Casimir bounds for Cu₄Cr₃ as a fan of 5 triangles

Sites 1, 6, 7 are Cr³⁺ (s = 3/2); sites 2, 3, 4, 5 are Cu²⁺ (s = 1/2). H = Σ J Sᵢ·Sⱼ over 11 bonds (model values, cm⁻¹):
J = 20 on 2–7, 3–7, 4–7, 5–7
J = −20 on 2–3, 3–4, 4–5
J = 16 on 1–7, 6–7
J = −10 on 1–2, 5–6
Bound E₀, the lowest of its 1024 energies, by splitting H into solvable pieces.

Bounds are rounded outwards (lower ones down, upper ones up). Gaps, the slack and its shares come from the printed numbers.

If H is a sum of pieces, E₀ is at least the sum of their lowest eigenvalues. S(A) sums the spins on the sites A, so S(A)² = Σ s(s+1) + 2Σ Sᵢ·Sⱼ. Two such spins of sizes a and b, coupled to c (written a ⊗ b → c), have S(A)·S(B) = [c(c+1) − a(a+1) − b(b+1)]/2. Images are under (1 6)(2 5)(3 4).

Minimizing each bond, E₀ ≥ −2×10×(1/2)×(3/2) − 2×16×(3/2)×(3/2 + 1) − 3×20×(1/2)×(1/2) − 4×20×(1/2)×(3/2 + 1) = −250. That would need S₇·S(1…6) = −2×3.75 − 4×1.25 = −12.5, below its minimum −9.

A star is a site with some of its neighbours. A linear program shares the couplings among stars:
  16 S₇·S(1…6) ≥ −16×(3/2)×(5 + 1) = −144
  4 S₇·S(2,3,4,5) ≥ −4×(3/2)×(2 + 1) = −18
  −10 S₁·S₂ ≥ −10×(3/2)×(1/2) = −7.5; likewise S₅·S₆
  −20 S₂·S₃ ≥ −20×(1/2)×(1/2) = −5; likewise S₄·S₅
  −20 S₃·S₄ ≥ −20×(1/2)×(1/2) = −5
Pairs in several pieces get their full J: 16 + 4 = 20 on 2–7, 3–7 (and pairs equivalent by symmetry). So E₀ ≥ −144 − 18 − 2×7.5 − 2×5 − 5 = −192. Triangles such as S(1,2,7)² gain nothing. Bicliques such as S(1,3)·S(2,7) gain nothing.

Any state's mean energy bounds E₀ from above. A collinear state with 7 down satisfies every bond and gives −2×36 − 4×15 − 2×7.5 − 3×5 = −162. In a coupled state Sᵢ acts as gᵢS(A) (projection theorem), with g = 1 at first. Joining A to B adds the energy K times the product S(A)·S(B), where K = Σ J gᵢgⱼ over the bonds between them:
  Align S(1…6) to 5: g = 1/10 for s = 1/2 and 3/10 for s = 3/2, inner bonds −2×10×0.75 − 3×20×0.25 = −30.
  S(1…6) with S₇, 5 ⊗ 3/2 → 7/2: product (15.75 − 30 − 3.75)/2 = −9, K = 2×16×(3/10) + 4×20×(1/10) = 17.6, energy −158.4.
So E₀ ≤ −30 − 158.4 = −188.4, with S = 7/2.

method | certified E₀ | relative gap to −188.6455
11 bonds | ≥ −250.00 | 33%
+ 75 stars | ≥ −192.00 | 1.8%
+ 5 triangles | ≥ −192.00 | 1.8%
+ 4 bicliques | ≥ −192.00 | 1.8%
+ mixtures of S(A)², S(B)², S(A)·S(B) (<0.1 s) | ≥ −192.00 | 1.8%
SDP, ⟨O†O⟩ ≥ 0 for O linear in the spins (12 moments, <0.1 s) | ≥ −332.71 | 76%
SDP, O quadratic (95 moments, <0.1 s) | ≥ −188.6547 | 0.0049%
collinear | ≤ −162.00 | 14%
coupled | ≤ −188.40 | 0.13%
diagonalization (blocks ≤ 46, <0.1 s) | −188.6456 to −188.6455 | 0

Uncertified ⟨Sᵢ·Sⱼ⟩, averaged over images, in the ground state (coupled state in brackets): 0.75 (0.75) on 1–2, −2.64 (−2.70) on 1–7, 0.25 (0.25) on 2–3, −0.93 (−0.90) on 2–7, 0.25 (0.25) on 3–4, −0.93 (−0.90) on 3–7. The last split's slack, −188.6455 + 192 = 3.3545, divides among its pieces by how far their means in that state (from unrounded correlations) exceed their minima:
piece | mean | minimum | share with images
4 S₇·S(2,3,4,5) | −14.87 | −18 | 93%
16 S₇·S(1…6) | −143.80 | −144 | 6%
−10 S₁·S₂ | −7.487 | −7.5 | 1%
−20 S₂·S₃ | −4.9998 | −5 | <0.5%
−20 S₃·S₄ | −5 | −5 | 0%

Diagonalization finds S = 7/2 for the ground state. It puts other total spins, led by 5/2, above −162.97, so at least 25.6755 cm⁻¹ higher.